Making a bootstrap see the offset charge of a loop of three Josephson junctions

Superconducting islands 1 and 2 and the ground, 0, are joined by the junctions 1–0 (area 2), 1–2 and 2–0 (area 0.75). A junction of the default area, 1, has capacitance C and Josephson energy 1, in units of e²/2C. A further capacitance 0.5C joins each of 1–0 and 2–0. H = 4(n − g)ᵀc⁻¹(n − g) + V, where c is the capacitance matrix in units of C, nⱼ = −i ∂/∂φⱼ counts Cooper pairs, with no cut-off, the offset charges are g = (0.25, 0.75), and
  V = −2 cos φ₁ − 0.75 cos φ₂ − cos(φ₁ − φ₂).
Bound the ground energy E₀.

Bounds, including those on the charging energy, ε and the shift, are rounded outwards (lower ones down, upper ones up). Gaps and percentages come from the printed numbers.

Here c = [3.5, −1; −1, 2.25], so the charging energy at g = 0 is (72n₁² + 64n₁n₂ + 112n₂²)/55. With the offsets it is (144n₁² + 128n₁n₂ + 224n₂² − 168n₁ − 368n₂ + 159)/110. With uⱼ = exp(iφⱼ), n − g has the same commutators as n, so squares alone can't prove more than the ground energy at g = 0. But charges are integers, which makes each of these products P nonnegative:
  n₁(n₁ − 1), n₂(n₂ − 1), (n₁ + n₂ − 1)(n₁ + n₂ − 2), (n₁ − n₂)(n₁ − n₂ + 1)

Subtracting
  0.1n₂(n₂ − 1)
leaves the charging energy (144n₁² + 128n₁n₂ + 213n₂² − 168n₁ − 357n₂ + 159)/110, which is at least 0.0183 for all real n. Its offset can only raise the energy, so E₀ ≥ 0.0183 + min ε, where ε is the local energy of any exp F under (144n₁² + 128n₁n₂ + 213n₂²)/110 + V. Take
  F = 0.7 cos φ₁ + 0.3 cos φ₂ + 0.3 cos(φ₁ − φ₂)
  ∂₁F = −0.7 sin φ₁ − 0.3 sin(φ₁ − φ₂)
  ∂₂F = −0.3 sin φ₂ + 0.3 sin(φ₁ − φ₂)
  ε = (−11034 − 26522 cos φ₁ − 7080 cos φ₂ + 7056 cos 2φ₁ + 2688 cos(φ₁ + φ₂) − 10948 cos(φ₁ − φ₂) + 1917 cos 2φ₂ + 3360 cos(2φ₁ − φ₂) + 2682 cos(φ₁ − 2φ₂) + 2061 cos(2φ₁ − 2φ₂))/22000
A sum of squares proves ε ≥ −1.85, so E₀ ≥ −1.8317. With more harmonics,
  F = 0.98 cos φ₁ + 0.3 cos φ₂ − 0.04 cos 2φ₁ − 0.03 cos(φ₁ + φ₂) + 0.33 cos(φ₁ − φ₂) − 0.03 cos(2φ₁ − φ₂)
  ε = (−1842435 − 1535786 cos φ₁ − 777888 cos φ₂ + 951138 cos 2φ₁ + 127560 cos(φ₁ + φ₂) − 943192 cos(φ₁ − φ₂) + 178038 cos 2φ₂ − 223290 cos 3φ₁ − 153024 cos(2φ₁ + φ₂) + 228360 cos(2φ₁ − φ₂) − 49860 cos(φ₁ + 2φ₂) + 292518 cos(φ₁ − 2φ₂) + 9216 cos 4φ₁ + 9984 cos(3φ₁ + φ₂) − 173952 cos(3φ₁ − φ₂) + 4365 cos(2φ₁ + 2φ₂) + 234081 cos(2φ₁ − 2φ₂) + 10752 cos(4φ₁ − φ₂) − 61182 cos(3φ₁ − 2φ₂) + 4797 cos(4φ₁ − 2φ₂))/2200000
Now ε ≥ −1.74, so E₀ ≥ −1.7217. On the charge states (−1, 1), (0, 0), (0, 1), (1, 0), (1, 1),
  H = [199/110, −0.5, −1, 0, 0; −0.5, 159/110, −0.375, −1, 0; −1, −0.375, 3/22, −0.5, −1; 0, −1, −0.5, 27/22, −0.375; 0, 0, −1, −0.375, 119/110],
and the vector (0.4, 0.4, 1, 0.46, 0.52) gives E₀ ≤ −1.16.

Level L imposes ⟨O†O⟩ ≥ 0 on products of up to L of V's exponentials, or up to L − 1 and one charge, and ⟨O†PO⟩ ≥ 0 on products of up to L − 1. The duals are checked exactly. The gap is the distance to the best upper bound, relative to the shift E₀(g) − E₀(0) ≈ 0.0333.

L | free moments | lower bound without P | with P | gap | seconds
1 | 20 | −1.812 | −1.811 | 9.6 | 0.03
2 | 98 | −1.55230 | −1.52405 | 1.0 | 0.4
3 | 248 | −1.5276 | −1.4946 | 0.14 | 8

A trial state with all |nⱼ| ≤ 15 gives E₀ ≤ −1.4899. At g = 0, the last bound without P and a similar trial state put E₀(0) in [−1.5276, −1.5232], so the shift lies in [0.0286, 0.0377]. At level 2 the heaviest term with P is about 0.49 O†PO, with P = n₂(n₂ − 1) and O ≈ 1 + 0.1u₁ − 0.1u₂ − 0.1u₂⁻¹ + 0.1u₁⁻¹ − 0.1u₁u₂⁻¹ − 0.2u₁⁻¹u₂, rounded to tenths and without any smaller terms.

kept at level 2 (selected cases) | lower bound | part of the full gain
no P | −1.55230 | 0%
only ⟨P⟩ ≥ 0 | −1.55230 | 0%
only single islands' P | −1.52405 | 100%
only P = n₁(n₁ − 1) | −1.55228 | 0.07%
only P = n₂(n₂ − 1) | −1.52405 | 100%
only P = (n₁ + n₂ − 1)(n₁ + n₂ − 2) | −1.55230 | 0%
everything | −1.52405 | 100%

The last optimum without P has ⟨n⟩ = g, and its least ⟨P⟩ is ⟨n₂(n₂ − 1)⟩ = 0.022, so ⟨P⟩ ≥ 0 by itself doesn't exclude it.

As the first offset varies, with the products P shifted to follow it:

g₁ | E₀, from level 2 and a trial state
0 | [−1.525, −1.490]
0.2 | [−1.525, −1.490]
0.4 | [−1.523, −1.487]
0.6 | [−1.521, −1.485]
0.8 | [−1.523, −1.486]